One proton and seven neutrons in the 0f7/2 shell with a delta force: bounds on the lowest T = 3 level

One proton and seven neutrons occupy one j = 7/2 orbit, a finite basis of 16 states, as in the simplest model of ⁴⁸Sc on a ⁴⁰Ca core. In MeV,
H = −2 n₀ − 2.1 n₁ − 0.48 n₂ − 0.99 n₃ − 0.23 n₄ − 0.94 n₅ − 0.12 n₆ − 1.63 n₇,
where n_J counts the pairs of angular momentum J = 0, …, 7 (isospin 1 for even J, 0 for odd). The pair energies are those of an attractive contact force whose spin-triplet strength is 2 times its singlet strength, scaled and rounded. Bound E, the lowest of the seven levels with isospin T = 3 and any total spin I.

Bounds are rounded outwards (lower ones down, upper ones up), and the certificate's collected terms down. Gaps and percentages come from the printed numbers.

⟨H⟩ depends only on the mean n_J ≥ 0, so minimizing it under any conditions that every state obeys bounds E from below. There are 8·7/2 = 28 pairs, so E ≥ 28·(−2.1) = −58.8. Written as a sum over pairs, T² fixes Y = n₀ + n₂ + n₄ + n₆ at T(T + 1)/2 + 3·8·6/8 = 24. These sum rules give −56.40, at n₀ = 24 and n₁ = 4.

The square of the rank-k multipole operator (k = 1, …, 7) can't be negative. Recoupled into pairs, it is G_k = 8 + 2 Σ R_k(J) n_J ≥ 0, with R_k(J) = −8(−1)^J{7/2 7/2 J; 7/2 7/2 k} (a 6j symbol). The isovector one (k ≥ 1) is G′_k = 24 + 2 (Σ_(J even) − 3 Σ_(J odd)) R_k(J) n_J ≥ 0. The SO(5) quasi-spin Casimir gives n₀ = [(8 − v)(14 − v)/4 + t(t + 1) − 12]/8 at seniority v and reduced isospin t. State counting allows (v, t) = (2, 1) and (2, 0), with n₀ = 1 and 3/4, so 3/4 ≤ n₀ ≤ 1.

Of these 16 inequalities the minimum violates nine. Each step imposes the violated one that raises the bound most. Only the closest runners-up are named, and bounds come from the unrounded minima.
1. Imposing n₀ ≤ 1 gives E ≥ −21.44, at n₀ = 1, n₁ = 4 and n₂ = 23. In its place, G₇ (which was −34) would give −24.58, G₁ (which was −47) would give −30.71 and G₃ (which was −45) would give −30.94.
2. G₁ = 8 − (126 n₀ + 118 n₁ + 102 n₂ + 78 n₃ + 46 n₄ + 6 n₅ − 42 n₆ − 98 n₇)/63 is −38.7 there. Imposing G₁ ≥ 0 gives E ≥ −15.62, at n₀ = 1, n₂ = 217/18, n₆ = 197/18 and n₇ = 4. In its place, G₆ (which was −8.0) would give −16.76, G₇ (which was −9.2) would give −18.53 and G′₇ (which was −18) would give −19.62.
3. G₄ = 8 + (1386 n₀ + 506 n₁ − 462 n₂ − 606 n₃ + 154 n₄ + 618 n₅ − 462 n₆ + 98 n₇)/693 is −4.77 there. Imposing G₄ ≥ 0 gives E ≥ −15.05, at n₀ = 1, n₁ = 4, n₂ = 277/63, n₄ = 19/7 and n₆ = 143/9. In its place, G₃ (which was −4.7) would give −15.23.
4. G₃ = 8 − (462 n₀ + 286 n₁ + 22 n₂ − 186 n₃ − 202 n₄ + 6 n₅ + 238 n₆ − 98 n₇)/231 is −13.4 there. Imposing G₃ ≥ 0 gives E ≥ −15.04, at n₀ = 1, n₁ = 35/57, n₂ = 154/19, n₄ ≈ 4.96, n₆ ≈ 9.94 and n₇ = 193/57. In its place, G′₂ (which was −1.7) would give −15.05.
5. G₇ = 8 − (12870 n₀ − 10010 n₁ + 6006 n₂ − 2730 n₃ + 910 n₄ − 210 n₅ + 30 n₆ − 2 n₇)/6435 is −1.36 there. Imposing G₇ ≥ 0 gives E ≥ −14.93, at n₀ = 1, n₁ = 23/24, n₂ ≈ 7.11, n₄ ≈ 5.75, n₆ ≈ 10.15 and n₇ = 73/24. In its place, G′₁ (which was −0.47) would give −15.03.
Now all 16 hold, and G₄ is no longer tight. For a certificate, subtract the conditions with rounded multipliers, collect terms, and give all 28 pairs the lowest coefficient:
H ≥ H − 1.27 (1 − n₀) − 0.1471 G₁ − 0.05602 G₃ − 0.08198 G₇ − 1.723 (Y − 24)
≥ 37.8012 − 1.8828 n₀ − 1.8827 n₁ − 1.8830 n₂ − 0.8878 n₃ − 1.8830 n₄ − 0.9273 n₅ − 1.8830 n₆ − 1.8827 n₇
≥ 37.8012 − 28·1.8830 ≥ −14.93.
Leaving out one group at a time, the linear program falls to −16.20 without seniority and to −15.86 without the odd-rank G_k, and can spare the G′_k or the even-rank G_k.

Trial states in this sector bound E from above. The best T = 3 vector in 8 determinants (10 ms), with n_J ≈ 1.00, 0.50, 4.17, 0.42, 7.50, 1.21, 11.33, 1.87, gives E ≤ −12.73. The best vector's excess of 2.20 MeV over −14.93 comes from the certificate's terms (multiplier times value in the unrounded state), led by 0.9557·1.21 for n₅ (53%), 0.9952·0.424 for n₃ (19%), 0.1471·2.67 for G₁ (18%), 0.08198·2.00 for G₇ (7%) and 0.05602·0.970 for G₃ (2%). The other 1% is rounding.

For O of the form a†a†a† (T1) or a†a†a (T2), the three-body terms of O†O + OO† ≥ 0 cancel, which leaves 37 matrix conditions on the n_J, of size ≤ 8. Step 5 violates 15, above all T2 at rank 9/2 and isospin 1/2. That one implies 8 n₀ + 67 n₁ − 36 n₂ + 163 n₃ − 8 n₄ + 64 n₅ + 20 n₆ − 59 n₇ ≥ 0, where step 5 has −206, and this cut alone gives −14.63. With all 37, a minimum (uncertified) has n_J ≈ 1.00, 0.91, 5.24, 0.47, 7.21, 0.67, 10.56, 1.96.
conditions | E ≥ | gap | time
sum rules | −56.40 | 2206% | <1 ms
linear program | −14.93 | 111% | 2 ms
+ T1 | −13.78 | 53% | 30 ms
+ T2 | −13.63 | 45% | 70 ms
Gaps to the upper bound are shares of the 1.98 MeV spread of the pair energies. So −13.63 ≤ E ≤ −12.73 MeV, with the lower bound from the T2 row, whose own certificate isn't printed.

Adding ⟨H⟩ ≤ −12.73 and extremizing each n_J encloses its mean in the true lowest state.
J | linear program | + T1, T2
0 | 0.75 to 1.00 | 0.75 to 1.00
1 | 0.00 to 2.12 | 0.12 to 1.25
2 | 2.85 to 7.52 | 3.72 to 6.04
3 | 0.00 to 1.91 | 0.15 to 1.54
4 | 5.36 to 10.91 | 6.58 to 9.26
5 | 0.00 to 2.30 | 0.34 to 1.77
6 | 7.76 to 13.42 | 9.47 to 11.80
7 | 0.55 to 4.00 | 0.95 to 2.43